Sharing the field among bonds: the XYZ model in a field on the complete bipartite graph of 2 + 3 sites

Each site has a spin ½ with Pauli matrices X, Y, Z, and a string is a product of these. Enclose the lowest eigenvalue E₀ of
  (a) H = 4X₁X₃ + 4X₁X₄ + 4X₁X₅ + 4X₂X₃ + 4X₂X₄ + 4X₂X₅ − 3Z₁ − 3Z₂ − Z₃ − Z₄ − Z₅
  (b) H = −4X₁X₃ + Y₁Y₃ − 3X₁X₄ + Z₁Z₄ − 2X₁X₅ + Y₁Y₅ − 4X₂X₃ + Y₂Y₃ − 2X₂X₄ + Y₂Y₄ − 3X₂X₅ + Z₂Z₅ − 4Z₁ − 4Z₂ − Z₃ − 6Z₄ − 6Z₅
  (c) H = 2X₁X₃ + 3X₁X₄ + Z₁Z₄ + 3X₁X₅ + Y₁Y₅ + 3X₂X₃ + Z₂Z₃ + 2X₂X₄ + 3X₂X₅ + Y₂Y₅ − 2Z₁ − 2Z₂ − 8Z₃ − 8Z₄ − 8Z₅

Bounds are rounded outwards (lower ones down, upper ones up). Percentages come from the rounded numbers as printed.

(a) Giving each term its own lowest eigenvalue, E₀ ≥ −33. On one bond, ZZ = q = ±1 is conserved, so YY = −qXX and the second Z is q times the first. That leaves two anticommuting strings, so xXX + yYY + zZZ with fields −b and −b′ has the lowest level qz − √((x − qy)² + (b + qb′)²), listed below for q = 1 and then −1. Each site's field may be divided among its bonds so as to raise the total. Split H into the left sides of
  4X₁X₃ − Z₁ − (1/2)Z₃ ≥ min(−√(4² + (3/2)²), −√(4² + (1/2)²)) = −√73/2
  4X₁X₄ − Z₁ − (1/2)Z₄ ≥ −√73/2
  4X₁X₅ − Z₁ − (1/2)Z₅ ≥ −√73/2
  4X₂X₃ − Z₂ − (1/2)Z₃ ≥ −√73/2
  4X₂X₄ − Z₂ − (1/2)Z₄ ≥ −√73/2
  4X₂X₅ − Z₂ − (1/2)Z₅ ≥ −√73/2
So E₀ ≥ −3√73 ≥ −25.6321.

For an upper bound, take these blocks side by side (unnormalized, with Z = 1 on ↑):
  6|↑↑⟩ + 5|↑↓⟩ − 5|↓↑⟩ − 4|↓↓⟩ on sites 1 and 3, with ⟨X₁⟩ = −50/51, ⟨Z₁⟩ = ⟨Z₃⟩ = 10/51, ⟨X₃⟩ = 50/51, ⟨X₁X₃⟩ = −49/51
  7|↑↑↑⟩ + 6|↑↑↓⟩ + 6|↑↓↑⟩ + 5|↑↓↓⟩ − 5|↓↑↑⟩ − 5|↓↑↓⟩ − 5|↓↓↑⟩ − 4|↓↓↓⟩ on sites 2, 4 and 5, with ⟨X₂⟩ = −230/237, ⟨Z₂⟩ = 55/237, ⟨X₄⟩ = ⟨X₅⟩ = 78/79, ⟨Z₄⟩ = ⟨Z₅⟩ = 11/79, ⟨X₂X₄⟩ = ⟨X₂X₅⟩ = −76/79
A term's mean is the product of its parts' means in the blocks. This gives ⟨H⟩ = 4·(−49/51) + 4·(−50/51)·(78/79) + 4·(−50/51)·(78/79) + 4·(−230/237)·(50/51) + 4·(−76/79) + 4·(−76/79) − 3·(10/51) − 3·(55/237) − 10/51 − 11/79 − 11/79 ≤ −24.8479.

Hence −25.6321 ≤ E₀ ≤ −24.8479, a gap of 3.2% of the trial energy's depth below the spectrum's mean (at 0). Numerically (uncertified) E₀ ≈ −24.9392, so the lower bound has 88% of the slack.

(b) Term by term, E₀ ≥ −45. Split H into the left sides of
  −4X₁X₃ + Y₁Y₃ − 3Z₁ − (1/2)Z₃ ≥ min(−√(5² + (7/2)²), −√(3² + (5/2)²)) = −√149/2
  −3X₁X₄ + Z₁Z₄ − (3/2)Z₁ − 3Z₄ ≥ min(1 − √(3² + (9/2)²), −1 − √(3² + (3/2)²)) = 1 − 3√13/2
  −2X₁X₅ + Y₁Y₅ + (1/2)Z₁ − 3Z₅ ≥ min(−√(3² + (5/2)²), −√(1² + (7/2)²)) = −√61/2
  −4X₂X₃ + Y₂Y₃ − 3Z₂ − (1/2)Z₃ ≥ −√149/2
  −2X₂X₄ + Y₂Y₄ + (1/2)Z₂ − 3Z₄ ≥ −√61/2
  −3X₂X₅ + Z₂Z₅ − (3/2)Z₂ − 3Z₅ ≥ 1 − 3√13/2
So E₀ ≥ 2 − 3√13 − √61 − √149 ≥ −28.8335.

For an upper bound, start from the state with Z₁ = Z₂ = Z₃ = Z₄ = Z₅ = 1. With c = cos θ and s = sin θ, U = exp(iθG/2) has U†PU = cP + i·sPG if P anticommutes with G. Apply U in turn for
  G = Y₁X₃, c₁ = 3/5, s₁ = −4/5
  G = Y₂X₃, c₂ = 21/29, s₂ = −20/29
  G = X₂Y₄, c₃ = 15/17, s₃ = −8/17
  G = X₁Y₅, c₄ = 15/17, s₄ = −8/17
Only products of the fixed strings have nonzero means in the starting state, so ⟨X₁X₃⟩ = −s₁ = 4/5, ⟨Y₁Y₃⟩ = s₁c₂c₄ = −252/493, ⟨X₁X₄⟩ = −s₁s₂s₃ = 128/493, ⟨Z₁Z₄⟩ = c₁c₃c₄ = 135/289, ⟨X₁X₅⟩ = −s₄ = 8/17, ⟨Y₁Y₅⟩ = c₁s₄ = −24/85, ⟨X₂X₃⟩ = −s₂ = 20/29, ⟨Y₂Y₃⟩ = c₁s₂c₃ = −180/493, ⟨X₂X₄⟩ = −s₃ = 8/17, ⟨Y₂Y₄⟩ = c₂s₃ = −168/493, ⟨X₂X₅⟩ = −s₁s₂s₄ = 128/493, ⟨Z₂Z₅⟩ = c₂c₃c₄ = 4725/8381, ⟨Z₁⟩ = c₁c₄ = 9/17, ⟨Z₂⟩ = c₂c₃ = 315/493, ⟨Z₃⟩ = c₁c₂ = 63/145, ⟨Z₄⟩ = c₃ = 15/17, ⟨Z₅⟩ = c₄ = 15/17. This gives ⟨H⟩ = −4·(4/5) − 252/493 − 3·(128/493) + 135/289 − 2·(8/17) − 24/85 − 4·(20/29) − 180/493 − 2·(8/17) − 168/493 − 3·(128/493) + 4725/8381 − 4·(9/17) − 4·(315/493) − 63/145 − 6·(15/17) − 6·(15/17) ≤ −25.5634.

Hence −28.8335 ≤ E₀ ≤ −25.5634, a gap of 13% of the trial energy's depth below the spectrum's mean (at 0). Numerically E₀ ≈ −26.2561, so the lower bound has 79% of the slack.

(c) Term by term, E₀ ≥ −48. Split H into the left sides of
  2X₁X₃ − 4Z₃ ≥ min(−√(2² + 4²), −√(2² + 4²)) = −2√5
  3X₁X₄ + Z₁Z₄ − Z₁ − 5Z₄ ≥ min(1 − √(3² + 6²), −1 − √(3² + 4²)) = −6
  3X₁X₅ + Y₁Y₅ − Z₁ − 3Z₅ ≥ min(−√(2² + 4²), −√(4² + 2²)) = −2√5
  3X₂X₃ + Z₂Z₃ − (3/2)Z₂ − 4Z₃ ≥ min(1 − √(3² + (11/2)²), −1 − √(3² + (5/2)²)) = 1 − √157/2
  2X₂X₄ − 3Z₄ ≥ min(−√(2² + 3²), −√(2² + 3²)) = −√13
  3X₂X₅ + Y₂Y₅ − (1/2)Z₂ − 5Z₅ ≥ min(−√(2² + (11/2)²), −√(4² + (9/2)²)) = −√145/2
So E₀ ≥ −5 − 4√5 − √13 − √145/2 − √157/2 ≥ −29.8357.

For an upper bound, take these blocks side by side:
  4|↑↑⟩ + |↑↓⟩ − 3|↓↑⟩ − |↓↓⟩ on sites 1 and 4, with ⟨X₁⟩ = −26/27, ⟨Y₁⟩ = 0, ⟨Z₁⟩ = ⟨Z₁Z₄⟩ = 7/27, ⟨X₄⟩ = 14/27, ⟨Z₄⟩ = 23/27, ⟨X₁X₄⟩ = −14/27
  4|↑↑⟩ + |↑↓⟩ − 3|↓↑⟩ − |↓↓⟩ on sites 2 and 3, with ⟨X₂⟩ = −26/27, ⟨Y₂⟩ = 0, ⟨Z₂⟩ = ⟨Z₂Z₃⟩ = 7/27, ⟨X₃⟩ = 14/27, ⟨Z₃⟩ = 23/27, ⟨X₂X₃⟩ = −14/27
  3|↑⟩ + |↓⟩ on site 5, with ⟨X₅⟩ = 3/5, ⟨Y₅⟩ = 0, ⟨Z₅⟩ = 4/5
This gives ⟨H⟩ = 2·(−26/27)·(14/27) + 3·(−14/27) + 7/27 + 3·(−26/27)·(3/5) + 3·(−14/27) + 7/27 + 2·(−26/27)·(14/27) + 3·(−26/27)·(3/5) − 2·(7/27) − 2·(7/27) − 8·(23/27) − 8·(23/27) − 8·(4/5) ≤ −29.1231.

Hence −29.8357 ≤ E₀ ≤ −29.1231, a gap of 2.4% of the trial energy's depth below the spectrum's mean (at 0). Numerically E₀ ≈ −29.1953, so the lower bound has 90% of the slack.